The anatomy of a DQG certificate for MgH₂⁻, (5e, 6o)

The model geometry is C2v, with these bond lengths in Å: each Mg–H 1.81. Angle: H1–Mg–H2 119°. H is the Coulomb Hamiltonian of 5 electrons in the 6 natural orbitals of a ²A₁ CASSCF/cc-pVDZ solution, with 5 inner orbitals (3 a₁, 1 b₁, 1 b₂) kept full. This finite model is defined by its integrals in double precision, and its lower bounds say nothing about the continuum.

Orbitals (C2v labels; main atomic weights):
1 (a₁): σ(Mg–H); H 1s 61%, Mg 3s 37%
2 (b₂): σ(Mg–H); H 1s 86%, Mg 3p 13%
3 (a₁): on Mg; Mg 3p 48%, Mg 3s 36%
4 (a₁): σ*(Mg–H); Mg 3p 41%, H 1s 27%
5 (b₂): on Mg; Mg 3p 76%, H 1s 13%, non-valence 11%
6 (b₁): Mg 3pπ

The determinant Φ with occupations |221000⟩ and unpaired spins up lies at −200.7134 hartree. E is H's lowest doublet eigenvalue, in millihartree (mEh) from there, and −E will be called the correlation energy. Which spin and symmetry blocks of the D, Q and G conditions carry the lower bound, and which squares hold its slack?

Energy bounds are rounded outwards (lower ones down, upper ones up). The gaps and percentages that follow come from the printed numbers, except the channels' shares in Φ and Ψ, which are rounded to add up to 100%.

⟨H⟩ is linear in the one- and two-electron density matrices (the moments), so its minimum under conditions that every state obeys is a lower bound, here certified in interval arithmetic. The minimizing moments are called the optimum. With annihilators a, occupations n = a†a and their total N, ⟨B†B⟩ ≥ 0 for any linear combination B of monomials aa (D), a†a† (Q) or a†a (G). For aaa (T1) or a†aa (T2), the three-electron terms cancel in ⟨B†B + BB†⟩ ≥ 0. T2′ is ⟨B†B + CC†⟩ ≥ 0, where C is of type a†aa and B adds single annihilators to it. The moments are averaged over the doublet (Φ's and Ψ's below, too), and obey the sum rules ⟨S²⟩ = 3/4 and ⟨X(N − 5)⟩ = 0 for X = 1 or a†a. So the 5 electrons form 4 singlet and 6 triplet pairs, and the 7 holes 15/2 and 27/2. The singlet operators are P(p,q) = (a_p↑a_q↓ + a_q↑a_p↓)/√2, P(p,p) = a_p↑a_p↓ and C(p,q) = (a†_p↑a_q↑ + a†_p↓a_q↓)/√2, and the triplets are represented by R(p,q) = a_p↑a_q↑ and M(p,q) = a†_p↑a_q↓. Each condition thus splits into a singlet and a triplet channel, which are matrices with a row for each operator.

Full CI (59 ²A₁ functions) gives a state Ψ with the leading weights |221000⟩ 0.968, |111110⟩ 0.011, |201200⟩ 0.0051, |201020⟩ 0.0030, |021200⟩ 0.0028, |120002⟩ 0.0021 and occupations 1.972, 1.967, 1.000, 0.031, 0.023, 0.007. Ψ proves E ≤ −31.7890 and is numerically exact, so a lower bound's gap to that is its own slack. DQG gives E ≥ −34.94 in 0.08 s, a gap of 3.151 mEh, or 9.9% of the correlation energy.

The multipliers found write H − L = Σ w B†B, with L the bound and w ≥ 0 in mEh, up to the sum rules and the spin average. So in Φ the squares add up to −L = 34.94 mEh. These are the largest, with the leading terms of each normalized B (all such details are uncertified).
block | terms of B that annihilate Φ | its other terms | w | ⟨B†B⟩ in Φ | product
G triplet A₁ | 0.69 M(2,5) + 0.57 M(1,4) + 0.24 M(4,4) + … | −0.07 M(4,1) − 0.07 M(5,2) − 0.05 M(4,3) − 0.03 M(3,1) + … | 545 | 0.012 | 6.54
G triplet B₂ | 0.65 M(1,5) + 0.63 M(2,4) + 0.29 M(4,5) + … | −0.08 M(4,2) − 0.06 M(3,2) − 0.06 M(5,1) + … | 526 | 0.012 | 6.31
D singlet A₁ | 0.56 P(2,5) + 0.50 P(4,4) + 0.46 P(1,4) + … | 0.07 P(2,2) + 0.05 P(1,1) + 0.03 P(1,3) | 489 | 0.0079 | 3.86
Q singlet A₁ | 0.68 P†(2,2) + 0.63 P†(1,1) + 0.23 P†(1,4) + … | 0.10 P†(4,4) + 0.07 P†(5,5) + 0.05 P†(3,4) + 0.04 P†(6,6) | 214 | 0.017 | 3.64
That is 58% of the sum.

In Ψ they add up to the gap, and the bound would be exact if every B annihilated Ψ. These are the largest there.
block | terms of B that annihilate Φ | its other terms | w | ⟨B†B⟩ in Ψ | product
G singlet B₂ | 0.51 C(1,2) + 0.41 C(2,1) + 0.40 C(4,5) + … | 0.05 C(4,2) + 0.03 C(5,1) + 0.02 C(5,3) | 489 | 0.0010 | 0.489
D singlet A₁ | 0.97 P(6,6) + … | −0.09 P(1,3) + 0.07 P(1,1) + 0.02 P(2,2) | 273 | 0.0013 | 0.355
G singlet B₂ | 0.88 C(2,3) − 0.32 C(4,5) − 0.20 C(2,1) + … | −0.05 C(5,3) + 0.02 C(4,2) − 0.01 C(3,2) + … | 22.7 | 0.010 | 0.227
G triplet A₁ | 0.69 M(2,5) + 0.57 M(1,4) + 0.24 M(4,4) + … | −0.07 M(4,1) − 0.07 M(5,2) − 0.05 M(4,3) − 0.03 M(3,1) + … | 545 | 0.00039 | 0.213
That is 41% of the sum.

Each channel's share of those two sums, over all its squares before rounding, and the bound without it:
channel | rows | in Φ | in Ψ | E ≥ without it | factor on the gap
D singlet | 21 | 28% | 22% | −41.07 | ×2.95
D triplet | 15 | < 1% | 4% | −35.50 | ×1.18
Q singlet | 21 | 18% | 8% | −36.36 | ×1.45
Q triplet | 15 | < 1% | < 1% | −34.94 | ×1.00
G singlet | 36 | 16% | 39% | −41.25 | ×3.00
G triplet | 36 | 38% | 27% | −38.46 | ×2.12

Without the G singlet, the optimum violates G, for example on orbitals 1, 2 [σ(Mg–H)], 3 [on Mg], 4 [σ*(Mg–H)] and 5 [on Mg]. Take B₁ = a†₂↑a₄↑, B₂ = a†₃↑a₅↑ and B₃ = a†₂↑a₁↑.
rounded mean of | Ψ | optimum
B₁†B₁ = (1−n₂↑)n₄↑ = n₄↑ − n₂↑n₄↑ | 0.0091 | 0.0188
B₂†B₂ = (1−n₃↑)n₅↑ = n₅↑ − n₃↑n₅↑ | 0.0057 | 0.0140
B₃†B₃ = n₁↑(1−n₂↑) = n₁↑ − n₁↑n₂↑ | 0.0163 | 0.0081
B₁†B₂ = a†₄↑a₂↑a†₃↑a₅↑ = −a†₃↑a†₄↑a₅↑a₂↑ | 0.0013 | −0.0054
B₁†B₃ = (1 − n₂↑)a†₄↑a₁↑ | −0.0001 | −0.0083
B₂†B₃ = a†₅↑a₃↑a†₂↑a₁↑ = a†₂↑a†₅↑a₃↑a₁↑ | −0.0016 | −0.0122
For B = B₁ + B₂ + B₃, the last column gives ⟨B†B⟩ = 0.0188 + 0.0140 + 0.0081 − 2×0.0054 − 2×0.0083 − 2×0.0122 = −0.0109, against 0.0303 in Ψ.

Without the D singlet, the optimum violates D, for example on orbitals 3 [on Mg] and 6 [Mg 3pπ]. Take B₁ = a₆↓a₆↑ and B₂ = a₃↓a₃↑.
rounded mean of | Ψ | optimum
B₁†B₁ = n₆↑n₆↓ | 0.004 | 0.005
B₂†B₂ = n₃↑n₃↓ | 0.004 | −0.005
B₁†B₂ = a†₆↑a†₆↓a₃↓a₃↑ | −0.001 | −0.080
The last column's −0.005 for B₂ is already impossible, and the cross term makes it worse. For B = B₁ + B₂, ⟨B†B⟩ = 0.005 − 0.005 − 2×0.080 = −0.160, against 0.006 in Ψ.

Without the G triplet, the optimum violates G, for example on orbital 6 [Mg 3pπ]. For B = a†₆↑a₆↓, B†B = (1−n₆↑)n₆↓ = n₆↓ − n₆↑n₆↓ has the rounded mean 0.000 in Ψ, but −0.006 in that optimum.

Without the Q singlet, the optimum violates Q, for example on orbitals 2 [σ(Mg–H)] and 3 [on Mg]. Take B₁ = a†₂↑a†₂↓ and B₂ = a†₃↑a†₃↓.
rounded mean of | Ψ | optimum
B₁†B₁ = (1−n₂↑)(1−n₂↓) = 1 − n₂↑ − n₂↓ + n₂↑n₂↓ | 0.010 | 0.004
B₂†B₂ = (1−n₃↑)(1−n₃↓) = 1 − n₃↑ − n₃↓ + n₃↑n₃↓ | 0.004 | 0.002
B₁†B₂ = a₂↓a₂↑a†₃↑a†₃↓ = a†₃↑a†₃↓a₂↓a₂↑ | 0.000 | −0.044
In the last column the cross term's size exceeds the Cauchy–Schwarz limit √(0.004×0.002) = 0.003. For B = B₁ + B₂, ⟨B†B⟩ = 0.004 + 0.002 − 2×0.044 = −0.082, against 0.014 in Ψ.

Without the D triplet, the optimum violates D, for example on orbitals 1, 2 [σ(Mg–H)], 4 [σ*(Mg–H)] and 5 [on Mg]. Take B₁ = a₄↑a₁↑ and B₂ = a₅↑a₂↑.
rounded mean of | Ψ | optimum
B₁†B₁ = n₁↑n₄↑ | 0.0094 | 0.0056
B₂†B₂ = n₂↑n₅↑ | 0.0050 | 0.0013
B₁†B₂ = a†₁↑a†₄↑a₅↑a₂↑ | −0.0063 | −0.0048
In the last column the cross term's size exceeds the Cauchy–Schwarz limit √(0.0056×0.0013) = 0.0027. For B = B₁ + B₂, ⟨B†B⟩ = 0.0056 + 0.0013 − 2×0.0048 = −0.0027, against 0.0018 in Ψ.

Dropping a single symmetry block of G gives these lower bounds, and factors on the gap.
symmetry | rows | singlet | triplet
A₁ | 14 | −37.14 (×1.70) | −38.04 (×1.98)
A₂ | 4 | −34.94 (×1.00) | −34.94 (×1.00)
B₁ | 6 | −34.97 (×1.01) | −34.94 (×1.00)
B₂ | 12 | −39.38 (×2.41) | −36.54 (×1.51)

Adding three-index channels to DQG, one at a time:
added | rows | E ≥ | gap closed | seconds
T1 doublet | 70 | −32.881 | 65% | 0.2
T1 quartet | 20 | −34.77 | 5.4% | 0.1
T2′ doublet | 222 | −31.8728 | 97% | 0.4
T2′ quartet | 90 | −33.193 | 55% | 0.2
all four | 402 | −31.8428 | 98% | 0.5